Sum-rule bounds on the π polarizability of 4-aminophenol

4-Aminophenol, C₆H₇NO, is the planar ring C(OH)–CH–CH–C(NH₂)–CH–CH, numbered 1 to 6 in that order, with O7 on C1 and N8 on C4. The ring atoms lie on a circle in the yz plane, with z pointing from its centre to C1 and numbers increasing from +z towards +y, and outside bonds are radial (120° angles within substituents, O–H turned towards the next ring atom). It has C1–C2 = 1.41, C2–C3 = 1.40, C3–C4 = 1.41, C4–C5 = 1.41, C5–C6 = 1.40, C6–C1 = 1.39, C1–O7 = 1.36, C4–N8 = 1.39, O–H = 0.97, C–H = 1.09 and N–H = 1.01 Å. Ĥ is the Coulomb Hamiltonian of 10 π electrons (48 more are frozen) in 8 orbitals: π₁² π₂² π₃² π₄² π₅² of Hartree–Fock (RHF) in cc-pVDZ, and the 3 virtual π combinations closest to the STO-3G space. Its rounded integrals define a finite-basis problem, not the continuum one. Energies are in Eh, with totals counted from E(RHF) = −360.609 Eh. The Fock levels are π₁ −0.573 (59% on O7), π₂ −0.513 (34% on N8), π₃ −0.416 (39% on N8), π₄ −0.335, π₅ −0.260, π₆ 0.239 (28% on C2), π₇ 0.272 (34% on C4) and π₈ 0.476 (19% on C4). Percentages are uncertified weights of orbitals on atoms and, below, of vectors in excitations i → a of the RHF determinant (only the largest are listed).

ψ is the lowest of 1176 ¹A′ states (in Cs). An excited state n, at ω above it, has strength s = |⟨n|Z|ψ⟩|², where Z sums the electrons' coordinates. Bound α_zz = 2Σs/ω, and likewise α_yy, in atomic units, from the sums m_k = Σsωᵏ, which are expectation values in ψ, and a sharp floor under ω. Bounds are rounded outwards. Widths are taken from the printed bounds; other table entries, intermediate steps and diagnostics use unrounded values.

Z takes ψ into 1175 excited ¹A′ states, as 53% π₅ → π₇ and 32% π₄ → π₆. The lowest (54% π₅ → π₆) has ω ≥ Δ = 0.232. Both ψ and Δ come from an untimed diagonalization, and are then verified. The sums are m₀ = 6.33544, m₁ = 2.53496, m₂ = 1.04872 and m₃ = 0.460735. Putting every ω at Δ gives Unsöld's α_zz ≤ 2m₀/Δ = 12.671/0.232 ≈ 54.7. The mean is a₁ = m₁/m₀ = 0.40012, so by convexity α_zz ≥ 12.671/0.40012 ≈ 31.6. With the variance b₁² = m₂/m₀ − a₁² ≈ 0.00543, the worst case is a 2×2 matrix with elements a₁, b₁ and a* that has one level at Δ. That needs a* = 0.232 + 0.00543/(0.40012 − 0.232) ≈ 0.2643, so α_zz ≤ 12.671/(0.40012 − 0.00543/0.2643) ≈ 33.4. From m₃ the true element is a₂ ≈ 0.7946, and 12.671/(0.40012 − 0.00543/0.7946) ≈ 32.21 is a lower bound again. In general the sums through m_2k fix k Lanczos steps, and α_zz = 2m₀/(a₁ − b₁²/(a₂ − b₂²/…)). As the derivatives of 1/ω alternate in sign, this is too low when cut off after a_k (Gauss), and too high when closed by the a* that puts a pole at Δ (Radau):
k | a_k | b_k | a* | α_zz ≥ | ≤ | width/middle
1 | 0.4001 | 0.07370 | 0.2643 | 31.6 | 33.4 | 5.5%
2 | 0.7946 | 0.2962 | 0.3975 | 32.21 | 32.44 | 0.71%
3 | 1.079 | 0.5182 | 0.6262 | 32.281 | 32.333 | 0.16%
4 | 1.180 | 0.4557 | 0.6067 | 32.301 | 32.314 | 0.040%
5 | 1.466 | 0.5304 | 0.5593 | 32.3052 | 32.3078 | 0.0080%

The 5 steps take 7 ms. At k = 2, Gauss puts the rounded strengths 6.135 at 0.387 and 0.200 at 0.808, and Radau 0.277 at 0.232, 5.974 at 0.400 and 0.085 at 0.960. The uncertified spectrum's main lines are 1.91 at 0.348 (75% π₅ → π₇), 0.161 at 0.366 (28% π₃ → π₆) and 3.68 at 0.407 (80% π₄ → π₆). Radau's pole at Δ gives 7.4% of its bound, but the real level only 0.027% of α_zz. The upper side has 59% of the unrounded slack. The oscillator strengths sum to 2m₁ = 5.07, against 10 active electrons.

Y takes ψ into 1175 excited ¹A′ states, as 46% π₅ → π₆, 37% π₄ → π₇ and 4.7% π₂ → π₆. The lowest (54% π₅ → π₆) has ω ≥ Δ = 0.232. Here m₀ = 4.456, so α_yy ≤ 8.913/0.232 ≈ 38.5, and then:
k | a_k | b_k | a* | α_yy ≥ | ≤ | width/middle
1 | 0.4297 | 0.09169 | 0.2745 | 20.7 | 22.4 | 7.9%
2 | 0.6856 | 0.3451 | 0.5217 | 21.34 | 21.67 | 1.5%
3 | 0.7743 | 0.3953 | 0.8506 | 21.532 | 21.615 | 0.38%
4 | 1.198 | 0.4639 | 0.8523 | 21.583 | 21.603 | 0.093%

By each table's last row, the difference α_zz − α_yy lies in [10.7022, 10.7248], and its sign is settled at k = 1. At a frequency ν < 0.232, 2/ω becomes 1/(ω − ν) + 1/(ω + ν). At k = 5, the ν² coefficient of α_zz lies in [217.80, 218.32], and α_zz(ν) in:
ν | k = 1 | k = 2 | k = 5
0.07 | [32.6, 35.0] | [33.29, 33.62] | [33.4102, 33.4161]
0.14 | [36.0, 41.4] | [37.01, 37.98] | [37.252, 37.288]
0.21 | [43.7, 80.9] | [45.5, 54.7] | [46.23, 46.99]